H₂⁺ at a bond length of 1 in a spheroidal cavity, lowest σu state: finding a lower bound with a short, complete proof

An electron moves around two fixed nuclei on the z axis: A, of charge 1, at z = −0.5, and B, of charge 1, at z = 0.5. Its distances are a from A and b from B. A hard wall confines it to a + b ≤ 5. E is the lowest level with angular momentum 0 about the z axis that is odd in z. In atomic units, without the constant Coulomb energy between A and B,
  H = −∇²/2 + V, with V = −1/a − 1/b.
A large variational calculation gives a computed E, which guides the searches but is not used in the proofs. The task is to prove a lower bound without a basis set, and to find an upper bound.

The configurations are |a − b| ≤ 1 ≤ a + b ≤ 5. Let c = (a² + b² − 1)/(2ab), the cosine of the angle between the directions to A and B. Also z = (a² − b²)/2. The lowest state is unique and has no nodes beyond those that its symmetry forces, so it is χ times a function of a and b that is symmetric in a and b, where χ = z. As ∇²χ = 0, ∇²(χf) = χΔf, where Δf = ∇²f + 2∇χ·∇f/χ. Then
  |∇a|² = 1, |∇b|² = 1, ∇a·∇b = c, Δa = 1/(az) + 4/a, Δb = 4/b − 1/(bz).

The local energy of φ = χ exp(−S) is
  W = Hφ/φ = V + ΔS/2 − |∇S|²/2.
For any state ψ of this form, integration by parts gives ⟨ψ|H − W|ψ⟩ = ∫|∇ψ − ψ∇φ/φ|²/2 ≥ 0, so E ≥ inf W (Barta's inequality). Here S must be finite inside the region. It may have cusps, but no kink across a surface, which would add a delta function to W. To be checked by hand, the proof must be short, so allow at most 40 terms in the numerator of W minus a constant, as one fraction in a and b. Limits are for ε → 0⁺. Proved bounds are rounded outwards.

A beam search adds simple terms to S one at a time, within that limit, with constants sized from the variational calculation. At each step it keeps up to three forms of S, judged by their gap to the computed E and the length of the numerator, and in all it tries about 15. The steps below retrace the winning form, and show in hindsight that all but the last fall short of the final bound. Each new term is compared with others that are picked afterwards, from those that do clearly worse, or from the best few of those that are too long for the search.

Start with S = α(a + b) + β ln(5 − a − b), for which
  W = α/(2az) − α/(2bz) + (2α − 1)/a + (2α − 1)/b − β/(2az(5 − a − b)) + β/(2bz(5 − a − b)) − 2β/(a(5 − a − b)) − 2β/(b(5 − a − b)) − β/(5 − a − b)² − βc/(5 − a − b)² − (α − β/(5 − a − b))² − c(α − β/(5 − a − b))².
A search over simple configurations finds a few that bound inf W from above.
  At a = 1 + ε, b = ε (at B), εW tends to C₁ = α − β/4 − 1, which must not be negative.
  At a = 2.5, b = 1.5 (on the axis, on the side of B), W is W₁ = −2α² + 4αβ − 2β² + 31α/15 − 61β/15 − 16/15.
So inf W ≤ W₁ + 8C₁/3 = −2α² + 4αβ − 2β² + 71α/15 − 71β/15 − 56/15 = −1679/1800 − (60α − 60β − 71)²/1800. Whatever the coefficients, that is at most −0.93.

Some candidates for a term γf, with all the coefficients optimized (computed):
  f | terms in the numerator | best γ | inf W
  ab | 34 | −0.32 | −0.70
  a²/(3 + a) + b²/(3 + b) | 85 | −0.26 | −0.58
  ln(a + b) | 28 | 0.48 | −0.21
  (a + b)² | 36 | −0.073 | −0.41
  ln(3 + a) + ln(3 + b) | 49 | 1.8 | −0.56
The winning form has f = ln(a + b), for which Δf = −(1 − 3a² − 6ab − 3b²)/(ab(a + b)²), so that S = α(a + b) + β ln(5 − a − b) + γ ln(a + b).
The optimum has α ≈ 0.272, β ≈ −1.00 and γ ≈ 0.478, and gives inf W ≈ −0.205. To leave room to round the coefficients, aim for E ≥ −0.21. No short proof of that is found, so settle for E ≥ −0.23. The best bound proved along the way is E ≥ −0.21, with S = 11(a + b)/40 − ln(5 − a − b) + 19 ln(a + b)/40, but its proof is not short enough to check by hand.

Round the coefficients to fractions one at a time, optimizing the rest again. Repeat with larger denominators, and keep the shortest proof found. With S = (a + b)/4 − ln(5 − a − b) + ln(a + b)/2,
  ∂S/∂a = 1/4 + 1/(5 − a − b) + 1/(2(a + b)) = (10 + 7a + 7b − a² − 2ab − b²)/(4(5 − a − b)(a + b))
  ∂S/∂b = 1/4 + 1/(5 − a − b) + 1/(2(a + b)) = (10 + 7a + 7b − a² − 2ab − b²)/(4(5 − a − b)(a + b))
  ΔS = 1/(4az) − 1/(4bz) + 1/a + 1/b + 1/(az(5 − a − b)) − 1/(bz(5 − a − b)) + 4/(a(5 − a − b)) + 4/(b(5 − a − b)) + 2(1 + c)/(5 − a − b)² + 1/(2az(a + b)) − 1/(2bz(a + b)) + 2/(a(a + b)) + 2/(b(a + b)) − (1 + c)/(a + b)²
Multiply W + 0.23 by D = 800ab(5 − a − b)²(a + b)², which is positive, one part at a time:
  D(V + 0.23) = −20000a³ − 60000a²b − 60000ab² − 20000b³ + 8000a⁴ + 36600a³b + 57200a²b² + 36600ab³ + 8000b⁴ − 800a⁵ − 5840a⁴b − 13520a³b² − 13520a²b³ − 5840ab⁴ − 800b⁵ + 184a⁵b + 736a⁴b² + 1104a³b³ + 736a²b⁴ + 184ab⁵
  DΔS/2 = −5000 − 7000a − 7000b + 17200a² + 34400ab + 17200b² + 11800a³ + 35400a²b + 35400ab² + 11800b³ − 4600a⁴ − 18400a³b − 27600a²b² − 18400ab³ − 4600b⁴ + 400a⁵ + 2000a⁴b + 4000a³b² + 4000a²b³ + 2000ab⁴ + 400b⁵
  D|∇S|²/2 = 25ab(10 + 7a + 7b − a² − 2ab − b²)² + 25(10 + 7a + 7b − a² − 2ab − b²)²(−1 + a² + b²) + 25ab(10 + 7a + 7b − a² − 2ab − b²)²
    = −2500 − 3500a − 3500b + 1775a² + 3550ab + 1775b² + 3850a³ + 11550a²b + 11550ab² + 3850b³ + 700a⁴ + 2800a³b + 4200a²b² + 2800ab³ + 700b⁴ − 350a⁵ − 1750a⁴b − 3500a³b² − 3500a²b³ − 1750ab⁴ − 350b⁵ + 25a⁶ + 150a⁵b + 375a⁴b² + 500a³b³ + 375a²b⁴ + 150ab⁵ + 25b⁶
  N = D(W + 0.23) = −2500 − 3500a − 3500b + 15425a² + 30850ab + 15425b² − 12050a³ − 36150a²b − 36150ab² − 12050b³ + 2700a⁴ + 15400a³b + 25400a²b² + 15400ab³ + 2700b⁴ − 50a⁵ − 2090a⁴b − 6020a³b² − 6020a²b³ − 2090ab⁴ − 50b⁵ − 25a⁶ + 34a⁵b + 361a⁴b² + 604a³b³ + 361a²b⁴ + 34ab⁵ − 25b⁶
Using the symmetry, put a = 3 − v/2 − 2w and b = 2 + v/2 − 2w, with 0 ≤ v ≤ 1 and 0 ≤ w ≤ 1. Then
  N = 32wN₁
  N₁ = 3500 − 14800w + 1150vw + 21020w² − 575v²w − 1840vw² − 8568w³ + 920v²w² + 736vw³ − 3840w⁴ − 368v²w³ + 2688w⁵
    = 20(2 − 5w + 3w²)²(35 + 18w) + (1 − w)²(13 − 14w²)² + w(1 − w)(205v + 384w⁴) + 342vw(1 − w)² + 29vw(1 − v) + 164vw(1 − v)(1 − w) + (1 − v)(1 − w)²(11 + 388vw + 4w⁴ + 4vw⁴) + 2(1 − w)⁴(260 + 100w + 92w² + 3v²w + 2v²w²) + 11v + 6vw³ + 4v²w⁴ + 2v²w⁵
In the final forms, every term is a product of squares and of factors that are nonnegative in the allowed ranges, so W ≥ −0.23 everywhere, and E ≥ −0.23.

For an upper bound, try ψ = χP, with P equal to (5 − a − b) times a polynomial. With the parameters optimized (computed), a constant polynomial gives 0.2097. Add up to three more terms, one at a time, for as long as each closes at least 5% of the gap to the computed E and leaves the working short.
For the first of them, eight candidates are tried. The best, and a few of those that do clearly worse, would give:
  (a + b)²: −0.0453
  ab: −0.0448
  a + b: −0.0953
Keep a + b.
The other seven are tried for the next term, and are listed in the same way:
  (a + b)²: −0.1362
  (a − b)²: −0.0953
  (a − b)⁴: −0.0953
  a² + b²: −0.1342
  a³ + b³: −0.1293
Keep (a + b)².
The other six are tried for the next term. The best, a⁴ + b⁴, would give −0.1388, but no short working is found with it, so it is not kept.

Take S = 0 and P = (29 + (a + b)² − 10a − 10b)(5 − a − b). By the variational principle E ≤ ⟨WP² + |∇P|²/2⟩/⟨P²⟩, where ⟨X⟩ is the mean of X with weight |χ|². Here
  W = V + ΔS/2 − |∇S|²/2 = −1/a − 1/b
  P² = 21025 − 22910a − 22910b + 10591a² + 21182ab + 10591b² − 2660a³ − 7980a²b − 7980ab² − 2660b³ + 383a⁴ + 1532a³b + 2298a²b² + 1532ab³ + 383b⁴ − 30a⁵ − 150a⁴b − 300a³b² − 300a²b³ − 150ab⁴ − 30b⁵ + a⁶ + 6a⁵b + 15a⁴b² + 20a³b³ + 15a²b⁴ + 6ab⁵ + b⁶
  |∇P|²/2 = −(1 + a + b)(1 − a − b)(79 − 30a − 30b + 3a² + 6ab + 3b²)²/(2ab)
Put a = 0.5(λ + μ) and b = 0.5(λ − μ). The volume element times |χ|² is proportional to λ²μ²(λ² − μ²), with μ from −1 to 1 and λ from 1 to 5. Every integrand is then a polynomial.
With the exact means, ⟨P²⟩ ≈ 81.366 and ⟨WP² + |∇P|²/2⟩ ≈ −10.980, which proves E ≤ −0.1349.

Together, −0.23 ≤ E ≤ −0.1349, a window of 0.0951.